Be₃He¹³⁺ as an irregular cluster: a two-sided bound from Temple's inequality, with the next level bounded by Sturmians

An electron moves around these fixed nuclei, with positions (x, y, z) in bohr:
  1: charge 2 at (−0.36, 0.03, 0)
  2: charge 4 at (−0.11, −0.1, −0.01)
  3: charge 4 at (0.02, 0.16, 0)
  4: charge 4 at (0.12, −0.05, 0.01)
E is the ground-state energy. In atomic units, without the constant repulsion between the nuclei, H = −∇²/2 + V, where V is the sum over the nuclei of −(charge)/(distance from the nucleus). Write Δ for ∇².
A variational calculation with many Gaussians gives E ≈ −45.765 (computed). It guides the search, but the proof does not rely on it. The task is to bound E from both sides, without a basis set. Proved bounds are rounded outwards at each step, and the window comes from the printed bounds.

Let E₁ be the next level. On these states (H − E)(H − E₁) ≥ 0, as no level lies between. For a trial state with mean ⟨H⟩ < E₁ and variance σ² = ⟨H²⟩ − ⟨H⟩², that gives
  ⟨H⟩ − σ²/(E₁ − ⟨H⟩) ≤ E ≤ ⟨H⟩ (Temple's inequality).
E₁ may be replaced by a proved lower bound that is still above ⟨H⟩, but not by a variational estimate, which is too high. So first bound E₁ from below.

Let T = (k² − ∇²)/2. By the Birman–Schwinger principle, H has as many levels below −k²/2 as −kT⁻¹V has eigenvalues above k. For one nucleus of charge Z, that operator's eigenvalues are Z/n, and its eigenfunctions are the Sturmians of shell n, which are hydrogen-like orbitals that all have the exponent k. Keep the shells n ≤ N on each nucleus, and raise its other eigenvalues to Z/(N + 1). In the inner product ⟨f|T|g⟩, that gives
  −kT⁻¹V ≤ C + F,
where the number C is the sum of Z/(N + 1) over the nuclei, and F is the sum of Z(1/n − 1/(N + 1)) times the projection on each shell that is kept. F has finite rank, so its eigenvalues are those of a small matrix of the Sturmians' overlaps. These are polynomials times exponentials, such as (1 + kR) exp(−kR) for two 1s Sturmians a distance R apart. If C plus F's second largest eigenvalue on these states is at most k, then E₁ ≥ −k²/2. Here are the smallest such k, rounded up, as shells are added:
  N | size of the matrix | C | k | F's two largest eigenvalues | −k²/2, rounded down
  1 | 4 | 7.000 | 8.48 | 3.562, 1.473 | −36
  2 | 20 | 4.667 | 7.31 | 5.923, 2.641 | −27
  3 | 56 | 3.500 | 7.14 | 7.107, 3.631 | −26
At k = 7.14, the condition was verified in interval arithmetic, which proves E₁ ≥ −26.

Terms that are alike share a coefficient, and are written as sums:
  Σ is over all the nuclei
  Σ_A is over nucleus 1
  Σ_B is over nucleus 2
  Σ_C is over nucleus 3
  Σ_K is over the pair (2, 4), 0.24 apart
  Σ_L is over the pair (3, 4), 0.23 apart
  Σ_M is over the pair (1, 2), 0.28 apart
  Σ_N is over the pair (2, 3), 0.29 apart
  Σ_O is over the pair (1, 3), 0.40 apart
  Σ_U is over the triple (1, 2, 3)
Inside a sum, a, b and d are the electron's distances from the first, second and third nucleus. So |∇a| = 1 and Δa = 2/a, and c = ∇a·∇b is the cosine of the angle between the directions to the two nuclei. Also r² = x² + y² + z².

Now take ψ = P, with P a combination of Slater-like functions, so that Hψ = VP − ΔP/2. The variance is the mean square of Hψ/ψ − ⟨H⟩, the deviation of the local energy. The tables of regions show where that is large, but do not steer the search. Each round scans a fixed list of functions, with exponents and constants sized from the variational calculation, skipping any that are nearly combinations of those in use. Of the candidates that do not raise ⟨H⟩ too far, it keeps the one that gives the least σ². The others shown are sampled afterwards, favouring a low σ² or ⟨H⟩ but leaving out near-ties with the one kept. These rounds are only computed, and the last state is then treated rigorously.

Using the computed E, draw an exponent at random near 0.9√(−2E), and round it. Start with equal orbitals on all the nuclei, P = Σ(exp(−9.3a)).
Then ⟨H⟩ ≈ −41.1 and σ² ≈ 1200. Temple's correction is about 1200/15 ≈ 80.

Round 1. The variance comes from these regions:
  region | probability | share of σ² | mean deviation there
  within 0.1 of nucleus 1 | 5% | 50% | 70
  within 0.1 of nucleus 2 | 7% | 12% | 13
  within 0.1 of nucleus 3 | 7% | 14% | 20
  within 0.1 of nucleus 4 | 7% | 13% | 15
  in between | 68% | 11% | −9
  over 0.3 from every nucleus | 6% | under 0.5% | −9
Some of the candidates have these Laplacians:
  f = Σ_K((b − a) exp(−9.3b)), Δf = Σ_K((−2/a + 2/b − 18.6(b − a)/b + 18.6(c − 1) + 86.49(b − a)) exp(−9.3b)).
  f = exp(−9.3√(0.05 + r²)), Δf = (86.49r²/(0.05 + r²) + 9.3r²/((0.05 + r²)√(0.05 + r²)) − 27.9/√(0.05 + r²)) exp(−9.3√(0.05 + r²)).
  f = Σ_L(exp(−9.3a)/(0.2 + b)), Δf = Σ_L((−18.6/(a(0.2 + b)) + 86.49/(0.2 + b) − 2/(b(0.2 + b)²) + 18.6c/(0.2 + b)² + 2/(0.2 + b)³) exp(−9.3a)).
  f = Σ_K((a − b) exp(−9.3a)), Δf = Σ_K((2/a − 18.6(a − b)/a − 2/b + 18.6(c − 1) + 86.49(a − b)) exp(−9.3a)).
  f = Σ_M((a + b) exp(−4.65a − 4.65b)), Δf = Σ_M((2/a − 9.3(a + b)/a + 2/b − 9.3(a + b)/b − 18.6(1 + c) + 43.245(1 + c)(a + b)) exp(−4.65a − 4.65b)).
  f = Σ_C(a² exp(−9.3a)), Δf = Σ_C((6 − 55.8a + 86.49a²) exp(−9.3a)).
With the coefficients that minimize σ² for each of the 90 candidates, the results include:
  function | its coefficient | ⟨H⟩ | σ²
  Σ_K((b − a) exp(−9.3b)) | 1.6 | −41.02 | 1060
  exp(−9.3√(0.05 + r²)) | 17 | −45.41 | 81.6
  Σ_L(exp(−9.3a)/(0.2 + b)) | 0.13 | −41.39 | 1150
  Σ_K((a − b) exp(−9.3a)) | 1.3 | −41.14 | 1100
  Σ_M((a + b) exp(−4.65a − 4.65b)) | 36 | −37.84 | 183
  Σ_C(a² exp(−9.3a)) | 97 | −38.54 | 307
Keep exp(−9.3√(0.05 + r²)). Rounded, P = Σ(exp(−9.3a)) + 20 exp(−9.3√(0.05 + r²)).
Then ⟨H⟩ ≈ −45.4 and σ² ≈ 84. Temple's correction is about 84/19 ≈ 4.4.

Round 2. The variance comes from these regions:
  region | probability | share of σ² | mean deviation there
  within 0.1 of nucleus 1 | 1% | 47% | 34
  within 0.1 of nucleus 2 | 6% | 15% | −10
  within 0.1 of nucleus 3 | 5% | 9% | −8
  within 0.1 of nucleus 4 | 7% | 15% | −8
  in between | 73% | 14% | 1.6
  over 0.3 from every nucleus | 8% | under 0.5% | within ±0.05
Some of the candidates have these Laplacians:
  f = z exp(−9.3√(0.05 + r²))/(0.05 + r²), Δf = (−46.5z/((0.05 + r²)√(0.05 + r²)) − 10z/(0.05 + r²)² + 86.49r²z/(0.05 + r²)² + 46.5r²z/((0.05 + r²)²√(0.05 + r²)) + 8r²z/(0.05 + r²)³) exp(−9.3√(0.05 + r²)).
  f = Σ_A(exp(−9.3a)/(0.5 + a)), Δf = Σ_A((−18.6/(a(0.5 + a)) + 86.49/(0.5 + a) − 2/(a(0.5 + a)²) + 18.6/(0.5 + a)² + 2/(0.5 + a)³) exp(−9.3a)).
  f = Σ_O(exp(−9.3a)/(0.5 + b)), Δf = Σ_O((−18.6/(a(0.5 + b)) + 86.49/(0.5 + b) − 2/(b(0.5 + b)²) + 18.6c/(0.5 + b)² + 2/(0.5 + b)³) exp(−9.3a)).
  f = Σ_O(exp(−4.65a − 9.3b)), Δf = Σ_O((−9.3/a − 18.6/b + 21.6225(5 + 4c)) exp(−4.65a − 9.3b)).
  f = Σ_A(a² exp(−30a)), Δf = Σ_A((6 − 180a + 900a²) exp(−30a)).
With the coefficients that minimize σ² for each of the 89 candidates, the results include:
  function | its coefficient | ⟨H⟩ | σ²
  z exp(−9.3√(0.05 + r²))/(0.05 + r²) | no gain (meaning under about 1%)
  Σ_A(exp(−9.3a)/(0.5 + a)) | −0.38 | −45.72 | 8.87
  Σ_O(exp(−9.3a)/(0.5 + b)) | −0.76 | −45.67 | 12.1
  Σ_O(exp(−4.65a − 9.3b)) | 2.1 | −45.41 | 77.8
  Σ_A(a² exp(−30a)) | 130 | −45.32 | 74.1
Keep Σ_A(exp(−9.3a)/(0.5 + a)). Rounded, P = Σ(exp(−9.3a)) + 11 exp(−9.3√(0.05 + r²)) − 0.4 Σ_A(exp(−9.3a)/(0.5 + a)).
Then ⟨H⟩ ≈ −45.72 and σ² ≈ 9.0. Temple's correction is about 9.0/20 ≈ 0.45.

Round 3. The variance comes from these regions:
  region | probability | share of σ² | mean deviation there
  within 0.1 of nucleus 1 | 1% | 8% | within ±0.5
  within 0.1 of nucleus 2 | 6% | 14% | −2.7
  within 0.1 of nucleus 3 | 6% | 19% | −1
  within 0.1 of nucleus 4 | 7% | 11% | −2.4
  in between | 72% | 47% | 0.6
  over 0.3 from every nucleus | 8% | 1% | −0.2
Some of the candidates have these Laplacians:
  f = x² exp(−15√(0.05 + r²)), Δf = (2 + 225r²x²/(0.05 + r²) + 15r²x²/((0.05 + r²)√(0.05 + r²)) − 105x²/√(0.05 + r²)) exp(−15√(0.05 + r²)).
  f = z² exp(−15√(0.05 + r²)), Δf = (2 + 225r²z²/(0.05 + r²) + 15r²z²/((0.05 + r²)√(0.05 + r²)) − 105z²/√(0.05 + r²)) exp(−15√(0.05 + r²)).
  f = Σ_N(b² exp(−9.3a)), Δf = Σ_N((6 − 18.6b²/a + 86.49b² − 37.2bc) exp(−9.3a)).
With the coefficients that minimize σ² for each of the 88 candidates, the results include:
  function | its coefficient | ⟨H⟩ | σ²
  x² exp(−15√(0.05 + r²)) | 110 | −45.72 | 7.75
  x² exp(−9.3√(0.05 + r²))/(0.05 + r²) | 1.8 | −45.72 | 7.67
  z² exp(−15√(0.05 + r²)) | −110 | −45.73 | 7.41
  Σ_N(b² exp(−9.3a)) | no gain
Keep z² exp(−15√(0.05 + r²)). Rounded, P = Σ(exp(−9.3a)) + 11 exp(−9.3√(0.05 + r²)) − 0.38 Σ_A(exp(−9.3a)/(0.5 + a)) − 100z² exp(−15√(0.05 + r²)).
Then ⟨H⟩ ≈ −45.73 and σ² ≈ 7.5. Temple's correction is about 7.5/20 ≈ 0.38.

Round 4. The variance comes from these regions:
  region | probability | share of σ² | mean deviation there
  within 0.1 of nucleus 1 | 1% | 7% | 4
  within 0.1 of nucleus 2 | 7% | 14% | −1.9
  within 0.1 of nucleus 3 | 6% | 21% | −1
  within 0.1 of nucleus 4 | 7% | 10% | −1.5
  in between | 72% | 47% | 0.4
  over 0.3 from every nucleus | 7% | 1% | −0.9
Some of the candidates have these Laplacians:
  f = Σ_K(exp(−4.65a − 4.65b)), Δf = Σ_K((−9.3/a − 9.3/b + 43.245(1 + c)) exp(−4.65a − 4.65b)).
  f = Σ_C(a exp(−15a)), Δf = Σ_C((2/a − 60 + 225a) exp(−15a)).
  f = Σ_K((a² − b²) exp(−30a)), Δf = Σ_K((−180a + 60b²/a + 900a² − 900b² + 120bc) exp(−30a)).
  f = exp(−15√(0.05 + r²)), Δf = (225r²/(0.05 + r²) + 15r²/((0.05 + r²)√(0.05 + r²)) − 45/√(0.05 + r²)) exp(−15√(0.05 + r²)).
  f = Σ_M((a − b) exp(−9.3a)), Δf = Σ_M((2/a − 18.6(a − b)/a − 2/b + 18.6(c − 1) + 86.49(a − b)) exp(−9.3a)).
With the coefficients that minimize σ² for each of the 87 candidates, the results include:
  function | its coefficient | ⟨H⟩ | σ²
  Σ_K(exp(−4.65a − 4.65b)) | 0.35 | −45.73 | 7.02
  Σ_C(a exp(−15a)) | 1.1 | −45.73 | 6.52
  Σ_K((a² − b²) exp(−30a)) | 0.52 | −45.73 | 7.05
  exp(−15√(0.05 + r²)) | −7.3 | −45.73 | 5.89
  Σ_M((a − b) exp(−9.3a)) | 0.79 | −45.74 | 6.71
Keep exp(−15√(0.05 + r²)). Rounded, P = Σ(exp(−9.3a)) + 13 exp(−9.3√(0.05 + r²)) − 0.38 Σ_A(exp(−9.3a)/(0.5 + a)) − 200z² exp(−15√(0.05 + r²)) − 7 exp(−15√(0.05 + r²)).
Then ⟨H⟩ ≈ −45.73 and σ² ≈ 6.0. Temple's correction is about 6.0/20 ≈ 0.30.

Round 5. The variance comes from these regions:
  region | probability | share of σ² | mean deviation there
  within 0.1 of nucleus 1 | 1% | 8% | 4
  within 0.1 of nucleus 2 | 6% | 16% | −2.3
  within 0.1 of nucleus 3 | 6% | 21% | −0.8
  within 0.1 of nucleus 4 | 7% | 16% | −2.1
  in between | 72% | 37% | 0.5
  over 0.3 from every nucleus | 8% | 2% | −0.2
Some of the candidates have these Laplacians:
  f = Σ_L((a + b)² exp(−4.65a − 4.65b)), Δf = Σ_L((4(a + b)/a − 9.3(a + b)²/a + 4(a + b)/b − 9.3(a + b)²/b + 4(1 + c) − 37.2(1 + c)(a + b) + 43.245(1 + c)(a + b)²) exp(−4.65a − 4.65b)).
  f = Σ_O(b exp(−9.3a)), Δf = Σ_O((2/b − 18.6b/a + 86.49b − 18.6c) exp(−9.3a)).
  f = Σ_M(exp(−9.3a)/(0.5 + b)), Δf = Σ_M((−18.6/(a(0.5 + b)) + 86.49/(0.5 + b) − 2/(b(0.5 + b)²) + 18.6c/(0.5 + b)² + 2/(0.5 + b)³) exp(−9.3a)).
  f = Σ_K(a² exp(−9.3b)), Δf = Σ_K((6 − 18.6a²/b + 86.49a² − 37.2ac) exp(−9.3b)).
  f = Σ_L(exp(−4.65a − 9.3b)), Δf = Σ_L((−9.3/a − 18.6/b + 21.6225(5 + 4c)) exp(−4.65a − 9.3b)).
With the coefficients that minimize σ² for each of the 85 candidates, the results include:
  function | its coefficient | ⟨H⟩ | σ²
  Σ_L((a + b)² exp(−4.65a − 4.65b)) | −1.0 | −45.73 | 5.68
  Σ_O(b exp(−9.3a)) | −0.61 | −45.74 | 5.16
  Σ_M(exp(−9.3a)/(0.5 + b)) | no gain
  Σ_K(a² exp(−9.3b)) | no gain
  Σ_L(exp(−4.65a − 9.3b)) | 0.37 | −45.73 | 5.02
Keep Σ_L(exp(−4.65a − 9.3b)). Rounded, P = Σ(exp(−9.3a)) + 14 exp(−9.3√(0.05 + r²)) − 0.38 Σ_A(exp(−9.3a)/(0.5 + a)) − 200z² exp(−15√(0.05 + r²)) − 9 exp(−15√(0.05 + r²)) + 0.4 Σ_L(exp(−4.65a − 9.3b)).
Then ⟨H⟩ ≈ −45.73 and σ² ≈ 5.1. Temple's correction is about 5.1/20 ≈ 0.26.

Round 6. The variance comes from these regions:
  region | probability | share of σ² | mean deviation there
  within 0.1 of nucleus 1 | 1% | 9% | 3
  within 0.1 of nucleus 2 | 6% | 25% | −3.5
  within 0.1 of nucleus 3 | 6% | 17% | −1.3
  within 0.1 of nucleus 4 | 7% | 13% | −0.4
  in between | 72% | 34% | 0.4
  over 0.3 from every nucleus | 8% | 2% | within ±0.05
Some of the candidates have these Laplacians:
  f = Σ_B(a² exp(−30a)), Δf = Σ_B((6 − 180a + 900a²) exp(−30a)).
  f = Σ_N(exp(−7.44a − 1.86b)), Δf = Σ_N((−14.88/a − 3.72/b + 3.4596(17 + 8c)) exp(−7.44a − 1.86b)).
  f = Σ_L(ab exp(−7.5a − 7.5b)), Δf = Σ_L((2a/b + 2b/a − 15a(2 + c) − 15b(2 + c) + 2c + 112.5ab(1 + c)) exp(−7.5a − 7.5b)).
With the coefficients that minimize σ² for each of the 84 candidates, the results include:
  function | its coefficient | ⟨H⟩ | σ²
  Σ_B(a² exp(−30a)) | 12 | −45.732 | 4.95
  Σ_N(exp(−7.44a − 1.86b)) | 0.42 | −45.743 | 3.98
  Σ_O(b exp(−9.3a)) | −0.63 | −45.737 | 4.31
  Σ_O(exp(−9.3a)/(0.5 + b)) | −0.16 | −45.729 | 4.92
  Σ_L(ab exp(−7.5a − 7.5b)) | 8.3 | −45.727 | 4.93
  Σ_U((a + b + d) exp(−3.1a − 3.1b − 3.1d)) | no gain
Keep Σ_N(exp(−7.44a − 1.86b)). Rounded, P = Σ(exp(−9.3a)) + 16 exp(−9.3√(0.05 + r²)) − 0.37 Σ_A(exp(−9.3a)/(0.5 + a)) − 200z² exp(−15√(0.05 + r²)) − 12 exp(−15√(0.05 + r²)) + 0.7 Σ_L(exp(−4.65a − 9.3b)) + 0.4 Σ_N(exp(−7.44a − 1.86b)).
Then ⟨H⟩ ≈ −45.74 and σ² ≈ 4.1. Temple's correction is about 4.1/20 ≈ 0.21.

Round 7. The variance comes from these regions:
  region | probability | share of σ² | mean deviation there
  within 0.1 of nucleus 1 | 1% | 8% | 2
  within 0.1 of nucleus 2 | 6% | 19% | −2.1
  within 0.1 of nucleus 3 | 6% | 24% | −3.1
  within 0.1 of nucleus 4 | 7% | 14% | −1.3
  in between | 72% | 34% | 0.5
  over 0.3 from every nucleus | 8% | 1% | 0.2
Some of the candidates have these Laplacians:
  f = Σ_N(exp(−4.65a − 9.3b)), Δf = Σ_N((−9.3/a − 18.6/b + 21.6225(5 + 4c)) exp(−4.65a − 9.3b)).
  f = Σ_K(ab exp(−15a − 15b)), Δf = Σ_K((2a/b + 2b/a − 30a(2 + c) − 30b(2 + c) + 2c + 450ab(1 + c)) exp(−15a − 15b)).
  f = Σ_N(exp(−15a − 15b)), Δf = Σ_N((−30/a − 30/b + 450 + 450c) exp(−15a − 15b)).
  f = Σ_O((a − b) exp(−9.3a)), Δf = Σ_O((2/a − 18.6(a − b)/a − 2/b + 18.6(c − 1) + 86.49(a − b)) exp(−9.3a)).
With the coefficients that minimize σ² for each of the 83 candidates, the results include:
  function | its coefficient | ⟨H⟩ | σ²
  Σ_O(b exp(−9.3a)) | −0.59 | −45.749 | 3.47
  Σ_N(exp(−4.65a − 9.3b)) | 0.60 | −45.746 | 3.50
  Σ_K(a² exp(−9.3b)) | −2.1 | −45.746 | 3.31
  Σ_K(ab exp(−15a − 15b)) | 180 | −45.745 | 2.99
  Σ_N(exp(−15a − 15b)) | no gain
  Σ_O((a − b) exp(−9.3a)) | 0.58 | −45.746 | 3.73
Keep Σ_K(ab exp(−15a − 15b)). Rounded, P = Σ(exp(−9.3a)) + 16 exp(−9.3√(0.05 + r²)) − 0.37 Σ_A(exp(−9.3a)/(0.5 + a)) − 200z² exp(−15√(0.05 + r²)) − 15 exp(−15√(0.05 + r²)) + Σ_L(exp(−4.65a − 9.3b)) + 0.6 Σ_N(exp(−7.44a − 1.86b)) + 180 Σ_K(ab exp(−15a − 15b)).
Then ⟨H⟩ ≈ −45.74 and σ² ≈ 3.1. Temple's correction is about 3.1/20 ≈ 0.16.
One more round still finds a gain, but only seven rounds were planned, so stop here.

For the last state kept, integration with interval arithmetic on boxes, with separate bounds at the nuclei and far away, gives −45.756 ≤ ⟨H⟩ ≤ −45.731 and σ² ≤ 3.09. Temple's correction is at most 3.09/19.7 ≤ 0.157, which proves −45.913 ≤ E ≤ −45.731, a window of 0.18.